Temple's inequality for a sech-type well on the line

(a) A particle on the line has H = −d²/dx² + V with V = −sech²x − 4 sech⁴x (ħ²/2m = 1). E₀ is its lowest energy. Enclose E₀ from the mean and variance of H in simple states, with a proved bound on the next level.
(b) As in (a), with V = −6 sech²x − 4 sech⁴x.
(c) As in (a), with V = −10 sech²x − 4 sech⁴x.

Bounds are rounded outwards (lower ones down, upper ones up), and energy variances are rounded up. Gaps and percentages come from the rounded numbers as printed.

(a) The ground state has no node, so work among even states. Put y = sech²x ∈ (0, 1], so that y′ = −2y tanh x, tanh²x = 1 − y and V = −y − 4y².

Let E₁ be the bottom of the rest of the spectrum in this sector. The Pöschl–Teller potential V₀ = −6y has levels eₙ = −(2 − 2n)² for n < 1, and a continuum from 0. Since
  V − V₀ = 5y − 4y² = y(5 − 4y) ≥ 0
min–max gives E₁ ≥ 0.

If E₁ ≥ ρ, then (H − E₀)(H − ρ) ≥ 0, so a state of mean energy η < ρ and variance σ² gives Temple's bounds η − σ²/(ρ − η) ≤ E₀ ≤ η. Take ρ = 0.

For ψ = φ = sech²x, (H + 4)ψ = (5y − 4y²)φ. Averaging over the normalized φ², ⟨yⁿ⁺¹⟩/⟨yⁿ⟩ = 2(n + 2)/(2n + 5), so ⟨y⟩ = 4/5, ⟨y²⟩ = 24/35, ⟨y³⟩ = 64/105 and ⟨y⁴⟩ = 128/231. Then
  (ψ, (H + 4)ψ) = ⟨5y − 4y²⟩ = 4 − 96/35 = 44/35
  ‖(H + 4)ψ‖² = ⟨25y² − 40y³ + 16y⁴⟩ = 120/7 − 512/21 + 2048/231 = 376/231
so η = −4 + 44/35 = −96/35 and σ² = 376/231 − (44/35)² < 0.0473. Thus E₀ ≥ −96/35 − 0.0473/(96/35) > −2.7602.

So −2.7602 ≤ E₀ ≤ −2.7428, a gap of 0.77% of the zero-point energy (2.25). Numerically (uncertified) E₀ ≈ −2.74667. On the same scale the lower bound misses it by 0.60%, and the upper by 0.17%. By Eckart's inequality this state has a squared overlap of at least (ρ − η)/(ρ − E₀) ≥ (96/35)/(2.7602) ≥ 0.9937 with the true one.

(b) Put y = sech²x ∈ (0, 1], so that y′ = −2y tanh x, tanh²x = 1 − y and V = −6y − 4y².

The Pöschl–Teller potential V₀ = −88y/9 has levels eₙ = −(8/3 − 2n)² for n < 4/3, and a continuum from 0. Since
  V − V₀ + 2/9 = 2/9 + 34y/9 − 4y² = (1 − y)(2/9 + 4y) ≥ 0
min–max gives E₁ ≥ −4/9 − 2/9 = −2/3.

Take ρ = −2/3.

For ψ = φ = sech³x, (H + 9)ψ = (6y − 4y²)φ. Averaging over the normalized φ², ⟨yⁿ⁺¹⟩/⟨yⁿ⟩ = 2(n + 3)/(2n + 7), so ⟨y⟩ = 6/7, ⟨y²⟩ = 16/21, ⟨y³⟩ = 160/231 and ⟨y⁴⟩ = 640/1001. Then
  (ψ, (H + 9)ψ) = ⟨6y − 4y²⟩ = 36/7 − 64/21 = 44/21
  ‖(H + 9)ψ‖² = ⟨36y² − 48y³ + 16y⁴⟩ = 192/7 − 2560/77 + 10240/1001 = 4416/1001
so η = −9 + 44/21 = −145/21 and σ² = 4416/1001 − (44/21)² < 0.0216. Thus E₀ ≥ −145/21 − 0.0216/(−2/3 + 145/21) > −6.9083.

So −6.9083 ≤ E₀ ≤ −6.9047, a gap of 0.12% of the zero-point energy (3.09). Numerically (uncertified) E₀ ≈ −6.90647. On the same scale the lower bound misses it by 0.059%, and the upper by 0.057%. By Eckart's inequality this state has a squared overlap of at least (ρ − η)/(ρ − E₀) ≥ (131/21)/(−2/3 + 6.9083) ≥ 0.99943 with the true one.

(c) Put y = sech²x ∈ (0, 1], so that y′ = −2y tanh x, tanh²x = 1 − y and V = −10y − 4y².

The Pöschl–Teller potential V₀ = −130y/9 has levels eₙ = −(10/3 − 2n)² for n < 5/3, and a continuum from 0. Since
  V − V₀ = 40y/9 − 4y² = y(40/9 − 4y) ≥ 0
min–max gives E₁ ≥ −16/9.

Take ρ = −16/9.

For ψ = φ = (sech x)^(7/2), (H + 49/4)ψ = (23y/4 − 4y²)φ. Averaging over the normalized φ², ⟨yⁿ⁺¹⟩/⟨yⁿ⟩ = (2n + 7)/(2(n + 4)), so ⟨y⟩ = 7/8, ⟨y²⟩ = 63/80, ⟨y³⟩ = 231/320 and ⟨y⁴⟩ = 429/640. Then
  (ψ, (H + 49/4)ψ) = ⟨23y/4 − 4y²⟩ = 161/32 − 63/20 = 301/160
  ‖(H + 49/4)ψ‖² = ⟨529y²/16 − 46y³ + 16y⁴⟩ = 33327/1280 − 5313/160 + 429/40 = 4551/1280
so η = −49/4 + 301/160 = −1659/160 and σ² = 4551/1280 − (301/160)² = 419/25600. Thus E₀ ≥ −1659/160 − (419/25600)/(−16/9 + 1659/160) > −10.37066.

So −10.37066 ≤ E₀ ≤ −10.36875, a gap of 0.053% of the zero-point energy (3.63). Numerically (uncertified) E₀ ≈ −10.369484. On the same scale the lower bound misses it by 0.032%, and the upper by 0.020%. By Eckart's inequality this state has a squared overlap of at least (ρ − η)/(ρ − E₀) ≥ (12371/1440)/(−16/9 + 10.37066) ≥ 0.99977 with the true one.